Barta's bound for the XXZ model on a 6-site fragment of the face-centred cubic lattice

For 6 spins 1/2, H = Σ (−SᵢˣSⱼˣ − SᵢʸSⱼʸ + 2 SᵢᶻSⱼᶻ) over 10 bonds: 1–2, 1–3, 1–4, 1–5, 2–4, 2–5, 2–6, 3–4, 4–5, 5–6. Bound the lowest energy E with total Sᶻ = 0, and the step from E to the lowest energy with Sᶻ = 1.

Bounds are rounded outwards (lower ones down, upper ones up) unless marked “about”, and the stars' minima are rounded down. Errors and the step's range come from the printed bounds.

Every exchange element is −1/2, though the graph has odd loops, so E ≥ min Hψ/ψ for any ψ > 0 on the 20 configurations with 3 spins down. If a counts antiparallel bonds, ψ = 1 has Hψ/ψ = 5 − 1.5a. As a is at most 8 and averages 10×2×3×3/(6×5) = 6, −7 ≤ E ≤ −4.000.

Take ψ = tᵃ with t = 1.54. Exchanging an antiparallel bond's spins adds −½t^(the change in a) to the diagonal energy. The worst configuration at each a:
a | configurations | down spins of the worst | Hψ/ψ
8 | 2 | {2,3,5} | −3 − ½(8t⁻²) ≥ −4.687
6 | 16 | {1,2,4} | −1 − ½(t² + 5) ≥ −4.686
4 | 2 | {1,3,4} | 1 − ½(4t²) ≥ −3.744
So E ≥ −4.687. Raising t worsens the row a = 6, and lowering it a = 8. Numerically, those values of a hold 56% and 44% of the true state's weight.

For comparison, a star of d bonds with Sᶻ = m has its lowest level at −Δ/4 − ½√((d+1)²/4 + (Δ² − 1)m²) if |m| ≤ (d − 1)/2, where Δ = 2 is the zz coupling. Its polarized states, at Δd/4, lie higher. H is half the sum of the stars of 2 and 4 bonds around every site, with the minima −0.5 − ½√(1.5² + 3×0.5²) and −0.5 − ½√(2.5² + 3×1.5²), so E ≥ ½(−2×1.367 − 4×2.303) = −5.973.

The eigenvector certifies −4.59845 ≤ E ≤ −4.59844. Barta's and Rayleigh's bounds, each optimized, with parameters counted after symmetry and errors relative to that upper end:
  tᵃ (1 parameter): −4.687 (1.9%) and −4.5934 (0.11%)
  a factor per bond (3 parameters): −4.59845 (<0.001%) and −4.59844 (<0.001%)
  + pairs at distance 2 (3 parameters): −4.59845 (<0.001%) and −4.59844 (<0.001%)
  + all pairs (3 parameters): −4.59845 (<0.001%) and −4.59844 (<0.001%)
Rayleigh's best t is about 1.591, and at its unrounded value Barta's bound is about −4.77.

With 2 spins down, such functions give [−3.57373, −3.57372]. So by them alone the step lies between −3.57373 + 4.59844 = 1.02471 and −3.57372 + 4.59845 = 1.02473. That sector's eigenvector certifies [−3.57373, −3.57372], and the two eigenvectors put the difference in [1.02471, 1.02473].